A sum of squares for the Hubbard model on a graph of five sites and five bonds

The operator cᵢσ removes an electron of spin σ, with nᵢσ = c†ᵢσcᵢσ and nᵢ = nᵢ↑ + nᵢ↓. Summing over both spins, over all sites and over the bonds 1–2, 1–3, 2–4, 3–4, 4–5, H = −Σ t(c†ᵢσcⱼσ + h.c.) + Σ U nᵢ↑nᵢ↓. There are N particles. Enclose the lowest eigenvalue E₀ for
  t = 3 on 4–5 and 1 elsewhere; U = 4; N = 5

Bounds are rounded outwards (lower ones down, upper ones up). Unless stated otherwise, percentages come from the rounded numbers as printed.

The aim is to write the energy as a constant plus squares A†A, whose means cannot be negative. H is unchanged by complex conjugation, ↑ ↔ ↓ and the site permutation (2 3). Average the ground state over the group that these generate, and write ≃ between operators that then have equal means. Then H ≃ −8c†₁↑c₂↑ − 8c†₂↑c₄↑ − 12c†₄↑c₅↑ + 4n₁↑n₁↓ + 8n₂↑n₂↓ + 4n₄↑n₄↓ + 4n₅↑n₅↓. Take
  A₁ = 2c₂↑ + 2c₃↑ − 5c₄↑ + 6c₅↑ − 2n₄↓c₄↑
    A₁†A₁ = 4n₂↑ + 4n₃↑ + 25n₄↑ + 36n₅↑ + 24n₄↑n₄↓ + (4c†₂↑c₃↑ − 10c†₂↑c₄↑ + 12c†₂↑c₅↑ − 10c†₃↑c₄↑ + 12c†₃↑c₅↑ − 30c†₄↑c₅↑ − 4n₄↓c†₂↑c₄↑ − 4n₄↓c†₃↑c₄↑ − 12n₄↓c†₄↑c₅↑ + h.c.) ≃ 8n₂↑ + 25n₄↑ + 36n₅↑ + 8c†₂↑c₃↑ − 40c†₂↑c₄↑ + 48c†₂↑c₅↑ − 60c†₄↑c₅↑ + 24n₄↑n₄↓ − 16n₄↑c†₂↓c₄↓ − 24n₄↑c†₄↓c₅↓
  A₂ = c₁↑ − c₂↑ − c₃↑ + n₁↓c₁↑
    A₂†A₂ = n₁↑ + n₂↑ + n₃↑ + 3n₁↑n₁↓ − (c†₁↑c₂↑ + c†₁↑c₃↑ − c†₂↑c₃↑ + n₁↓c†₁↑c₂↑ + n₁↓c†₁↑c₃↑ + h.c.) ≃ n₁↑ + 2n₂↑ − 4c†₁↑c₂↑ + 2c†₂↑c₃↑ + 3n₁↑n₁↓ − 4n₁↑c†₁↓c₂↓
  A₃ = 2c†₁↑ + c†₂↑ + c†₃↑ − n₁↓c†₁↑
    A₃†A₃ = 6 − 4n₁↑ − 3n₁↓ − n₂↑ − n₃↑ + 3n₁↑n₁↓ − (2c†₁↑c₂↑ + 2c†₁↑c₃↑ + c†₂↑c₃↑ − n₁↓c†₁↑c₂↑ − n₁↓c†₁↑c₃↑ + h.c.) ≃ 6 − 7n₁↑ − 2n₂↑ − 8c†₁↑c₂↑ − 2c†₂↑c₃↑ + 3n₁↑n₁↓ + 4n₁↑c†₁↓c₂↓
  A₄ = 2c†₂↑ + 2c†₃↑ + 7c†₄↑ + 6c†₅↑ − 2n₄↓c†₄↑
    A₄†A₄ = 93 − 4n₂↑ − 4n₃↑ − 49n₄↑ − 24n₄↓ − 36n₅↑ + 24n₄↑n₄↓ − (4c†₂↑c₃↑ + 14c†₂↑c₄↑ + 12c†₂↑c₅↑ + 14c†₃↑c₄↑ + 12c†₃↑c₅↑ + 42c†₄↑c₅↑ − 4n₄↓c†₂↑c₄↑ − 4n₄↓c†₃↑c₄↑ − 12n₄↓c†₄↑c₅↑ + h.c.) ≃ 93 − 8n₂↑ − 73n₄↑ − 36n₅↑ − 8c†₂↑c₃↑ − 56c†₂↑c₄↑ − 48c†₂↑c₅↑ − 84c†₄↑c₅↑ + 24n₄↑n₄↓ + 16n₄↑c†₂↓c₄↓ + 24n₄↑c†₄↓c₅↓
  A₅ = c†₃↑c†₃↓ (a Q condition, as squares of pairs c†c† are called)
    A₅†A₅ = 1 − n₃↑ − n₃↓ + n₃↑n₃↓ ≃ 1 − 2n₂↑ + n₂↑n₂↓
  A₆ = c†₅↑c†₅↓ (a Q condition)
    A₆†A₆ = 1 − n₅↑ − n₅↓ + n₅↑n₅↓ ≃ 1 − 2n₅↑ + n₅↑n₅↓
  (Σn − 5) ≃ −5 + 2n₁↑ + 4n₂↑ + 2n₄↑ + 2n₅↑, whose mean is 0
Let W = A₁†A₁ + 8A₂†A₂ + 8A₃†A₃ + A₄†A₄ + 48A₅†A₅ + 24A₆†A₆ + 24(Σn − 5), and compare it with the energy term by term:
operator | coefficient in W | in 12H
c†₁↑c₂↑ | 8·(−4) + 8·(−8) = −96 | −96
c†₂↑c₄↑ | −40 − 56 = −96 | −96
c†₄↑c₅↑ | −60 − 84 = −144 | −144
n₁↑n₁↓ | 8·3 + 8·3 = 48 | 48
n₂↑n₂↓ | 48 | 96
n₄↑n₄↓ | 24 + 24 = 48 | 48
n₅↑n₅↓ | 24 | 48
n₂↑ | 8 + 8·2 + 8·(−2) − 8 + 48·(−2) + 24·4 = 0 | 0
c†₂↑c₃↑ | 8 + 8·2 + 8·(−2) − 8 = 0 | 0
c†₂↑c₅↑ | 48 − 48 = 0 | 0
n₄↑c†₂↓c₄↓ | −16 + 16 = 0 | 0
n₄↑ | 25 − 73 + 24·2 = 0 | 0
n₅↑ | 36 − 36 + 24·(−2) + 24·2 = 0 | 0
n₄↑c†₄↓c₅↓ | −24 + 24 = 0 | 0
n₁↑ | 8 + 8·(−7) + 24·2 = 0 | 0
n₁↑c†₁↓c₂↓ | 8·(−4) + 8·4 = 0 | 0
1 | 8·6 + 93 + 48 + 24 + 24·(−5) = 93 | 0
So 12H ≃ W − 93 + 48n₂↑n₂↓ + 24n₅↑n₅↓. As ⟨W⟩ ≥ 0 and products of n's have means in [0, 1] and the other terms in [−½, ½], E₀ ≥ −31/4 = −7.75.

For an upper bound, take the product (unnormalized; a ket lists its sites' occupations 0, ↑, ↓ or 2, and its own creation operators stand in the order of those sites, ↑ before ↓):
  2|2↑0⟩ − 2|20↑⟩ − |↑20⟩ − 3|↑↑↓⟩ − 3|↑↓↑⟩ + |↑02⟩ + 6|↓↑↑⟩ − 2|02↑⟩ + 2|0↑2⟩ on sites 1, 2 and 3, with ⟨c†₁↑c₂↑⟩ = ⟨c†₁↓c₂↓⟩ = ⟨c†₁↑c₃↑⟩ = ⟨c†₁↓c₃↓⟩ = 5/18, ⟨n₁↑n₁↓⟩ = 1/9, ⟨n₂↑n₂↓⟩ = ⟨n₃↑n₃↓⟩ = 5/72
  3|20⟩ + 4|↑↓⟩ − 4|↓↑⟩ + 3|02⟩ on sites 4 and 5, with ⟨c†₄↑c₅↑⟩ = ⟨c†₄↓c₅↓⟩ = 12/25, ⟨n₄↑n₄↓⟩ = ⟨n₅↑n₅↓⟩ = 9/50
The blocks are created one after another. Between two of them, hopping has mean 0, and densities are independent. This gives −8·(5/18) − 12·(12/25) = −1796/225 from the hopping and 4·(1/9) + 8·(5/72) + 8·(9/50) = 61/25 from the interaction. So ⟨H⟩ = −1247/225 ≤ −5.5422.

Hence −7.75 ≤ E₀ ≤ −5.5422, a gap of 28% of the energy that the trial state gains by hopping (7.982). Numerically (uncertified) E₀ ≈ −5.9150, so the lower bound has 83% of the slack. Of the unrounded lower bound's slack in the ground state, in shares rounded to add up, the squares in turn hold 6%, 10%, 10%, 6%, 15%, 19%, and the leftover terms 34%.